A band-filling lower bound for the Hubbard model on the checkerboard lattice at n = 13/8

Spin-½ electrons move on an infinite two-dimensional lattice with sites A and B in each cell. Each cell's bonds, with the far end's cell offset in brackets, are of two types:
  α (sides): A–B, A–B(1,0), B–A(0,1), A–B(1,−1)
  β (diagonals): A–A(1,0), B–B(0,1)
Each site has six bonds.

  H = −Σ_bonds t T_ij + Σ_sites U d_i,

with T_ij = Σ_σ (c†_iσ c_jσ + h.c.), n_i = n_i↑ + n_i↓ and d_i = n_i↑ n_i↓. Here t = 1 and U = 5. There are n = 13/8 electrons per site, or 13/4 per cell, and e is the ground-state energy per site. How well does Pauli's principle for the Hubbard operators bound e?

Bounds are rounded outwards (lower ones down, upper ones up), and a tiny safety margin can shift even round values. Gaps come from the printed numbers.

All sites are equivalent, so a ground state averaged over lattice symmetries and spin rotations has ⟨n_iσ⟩ = 13/16. Split c_σ into ξ_σ = c_σ(1 − n_−σ) and η_σ = c_σ n_−σ. Their mean anticommutators are 3/16 and 13/16, with no cross term. On a site Σ_σ η†η = 2d and ξ†η = 0, so for any μ and λ, H − μN is a quadratic form in (ξ, η). Each level ε of the hopping matrix gives it the block [[ε − μ, ε − λ], [ε − λ, ε − μ + 2.5]]. Since 0 ≤ A†A ≤ {A, A†} for any sum A of these operators, the matching block of occupations lies between 0 and diag(3/16, 13/16). Its least energy f is the sum of the negative eigenvalues of that diagonal matrix times the form's block. They solve E² − τE + D = 0, with τ the product's trace and D its determinant. With both spins,
  e ≥ 1.625μ + 2 avg f(ε),
where avg is the mean over the levels.

At wave vector k the levels solve ε² + (2 cos k₁ + 2 cos k₂)ε − 4 − 4 cos k₁ − 4 cos k₂ = 0. Let w sum the products of t over the walks of j steps from A to each site. By j:
    1: 1 on A(−1,0), B(0,−1), B, B(1,−1), A(1,0), B(1,0). Σw² = 6.
    2: 6 on A; 2 on 8 sites; 1 on 14 sites. Σw² = 82.
    3: 14 on 4 sites; 13 on A(−1,0), A(1,0); 12 on A; 8 on A(0,−1), A(0,1); 6 on 4 sites; 5 on 8 sites; 4 on A(−2,0), A(2,0); 2 on 10 sites; 1 on 14 sites. Σw² = 1824.
    4: 82 on A; 58 on 4 sites; 54 on A(−1,0), A(1,0); 50 on A(0,−1), A(0,1); 36 on 4 sites; 32 on 8 sites; 26 on A(−2,0), A(2,0); 14 on 10 sites; 10 on 4 sites; 8 on 8 sites; 6 on A(−3,0), A(3,0); 3 on 16 sites; 2 on A(0,−3), A(0,3); 1 on 14 sites. Σw² = 48850.
    5: 340 on A; 312 on 4 sites; 288 on A(−1,0), A(1,0); 252 on A(0,−1), A(0,1); 200 on 4 sites; 176 on 8 sites; 140 on A(−2,0), A(2,0); 100 on A(0,−2), A(0,2); 98 on 4 sites; 96 on 4 sites; 74 on 4 sites; 60 on 8 sites; 45 on A(−3,0), A(3,0); 30 on 4 sites; 28 on 8 sites; 26 on 4 sites; 20 on A(0,−3), A(0,3); 14 on 4 sites; 11 on 8 sites; 8 on A(−4,0), A(4,0); 6 on 8 sites; 4 on 16 sites; 2 on A(0,−4), A(0,4); 1 on 14 sites. Σw² = 1410736.
The moment M_j = avg ε^j is (−1)^j w at the start, and M_2j = Σw². These and longer walks give M_1 = 0, M_2 = 6, M_3 = −12, M_4 = 82, M_5 = −340, M_6 = 1824, M_7 = −9184 and M_8 = 48850.

A site's |t| add up to 6, so x = ε/6 lies in [−1, 1], and any polynomial p(x) ≤ f there gives a bound. It suffices that p ≤ 0, p ≤ τ and p² − τp + D ≥ 0, which exact root isolation confirms. The mean of x^j is M_j/6^j, shown rounded where it is long.
  μ = 4.2, λ = 2.7: τ = ε − 2.16875, D = −(39/512)ε − 117/5120, p = −2.808x² + 4.906x − 2.276, and 6.825 + 2(−2.276 − 2.808 × 1/6) gives e ≥ 1.3370.
  μ = 4.4, λ = 2.7: τ = ε − 2.36875, D = −(351/2560)ε + 4173/25600, p = −4.236x⁴ − 4.943x³ − 0.821x² + 6.362x − 2.392, and 7.15 + 2(−2.392 − 0.821 × 1/6 − 4.943 × (−1/18) − 4.236 × 41/648) gives e ≥ 2.1055.
  μ = 4.5, λ = 2.3: τ = ε − 2.46875, D = −(741/2560)ε + 14469/25600, p = −16.511x⁶ − 31.836x⁵ − 15.485x⁴ + 2.444x³ + 2.485x² + 6.011x − 2.57, and 7.3125 + 2(−2.57 + 2.485 × 1/6 + 2.444 × (−1/18) − 15.485 × 41/648 − 31.836 × (−0.043724) − 16.511 × 19/486) gives e ≥ 2.2627.
For the last, with each entry rounded from its exact value:
ε | τ | D | roots | f | p
−6 | −8.469 | 2.302 | −8.188, −0.281 | −8.469 | −8.700
−4.5 | −6.969 | 1.868 | −6.690, −0.279 | −6.969 | −6.995
−3 | −5.469 | 1.434 | −5.193, −0.276 | −5.469 | −5.491
−1.5 | −3.969 | 0.999 | −3.699, −0.270 | −3.969 | −3.989
0 | −2.4688 | 0.5652 | −2.2134, −0.2554 | −2.4688 | −2.5700
1.5 | −0.969 | 0.131 | −0.806, −0.163 | −0.969 | −0.969
3 | 0.531 | −0.303 | −0.346, 0.877 | −0.346 | −0.858
4.5 | 2.031 | −0.737 | −0.314, 2.346 | −0.314 | −11.026
6 | 3.531 | −1.172 | −0.305, 3.837 | −0.305 | −55.462

Upper bounds come from trial states. Uncorrelated sites, filled at random so as to minimize just the on-site terms, have energy 3.125. A Hartree–Fock state (local spins up to 0.19, a net spin of 0.19 per site) gives e ≤ 2.375062. Separate strips holding 7/9 of the bonds, in matrix-product states of bond dimension 50, give e ≤ 2.378198. A gap is the distance from a lower bound to 2.375062, relative to the energy 3.125 − 2.375062 = 0.749938 gained over the uncorrelated sites.

Higher degrees use longer walks:
highest degree allowed | μ | λ | lower bound | gap | seconds
2 | 4.2 | 2.7 | 1.337000 | 138% | 0.4
4 | 4.4 | 2.7 | 2.105518 | 36% | 0.2
6 | 4.5 | 2.3 | 2.262784 | 15% | 0.3
8 | 4.52 | 2.24 | 2.303968 | 9.5% | 0.3
12 | 4.5 | 2.11 | 2.338811 | 4.8% | 0.5
16 | 4.5 | 2.08 | 2.350738 | 3.2% | 0.7
24 | 4.5 | 2.03 | 2.362286 | 1.7% | 1

Bounding the two parts of H separately gives −0.765817 for the free band (at degree 24) and 3.125 for the on-site term, or 2.359183 together, a gap of 2.1%. With λ = μ, so that no multiple of ξ†η = 0 is added to H − μ Σ c†c, degree 24 gives 1.136666 in place of 2.362286.

Anderson's bound instead spreads one cell of H − μN over equivalent terms of an operator h on the sites A01 B01 A02 B10 A11 B11, numbered from 1, and takes its lowest level over all particle numbers. Sites are named by position, so B10 is site B of cell (1,0). The best weights, at μ = 7, round to
  h = −2(T_14 + T_56)/2 − T_16 − T_45 − 2(T_15 + T_46)/2 + 3.02(d_1 + d_6)/2 + 3.99(d_2 + d_3)/2 + 2.99(d_4 + d_5)/2 − 5.02(n_1 + n_6)/2 − 3.99(n_2 + n_3)/2 − 4.99(n_4 + n_5)/2.
With 0, 1, 2, … electrons the lowest levels are about 0.00, −5.50, −10.68, −12.67, −14.67, −15.85, −17.07, −18.000, −18.000, −18.000, −18.000, −18.000, −18.000. The proved minimum gives e ≥ [−18.000001 + 7 × 3.25]/2 ≥ 2.374999.
Below, U varies, and new upper bounds are from mean-field states.
U | separate parts | degree 24 | cluster | upper bound
1.25 | 0.015433 | 0.018382 | 0.031249 | 0.031312
2.5 | 0.796683 | 0.799782 | 0.812499 | 0.812562
5 | 2.359183 | 2.362286 | 2.374999 | 2.375062
10 | 5.484183 | 5.487288 | 5.499999 | 5.500062
20 | 11.734183 | 11.737290 | 11.749999 | 11.750062
The cluster beats the degree-24 bound in every row.

Result: 2.374999 ≤ e ≤ 2.375062, a gap of 0.0084%. The lower bound comes from the cluster, as worked above.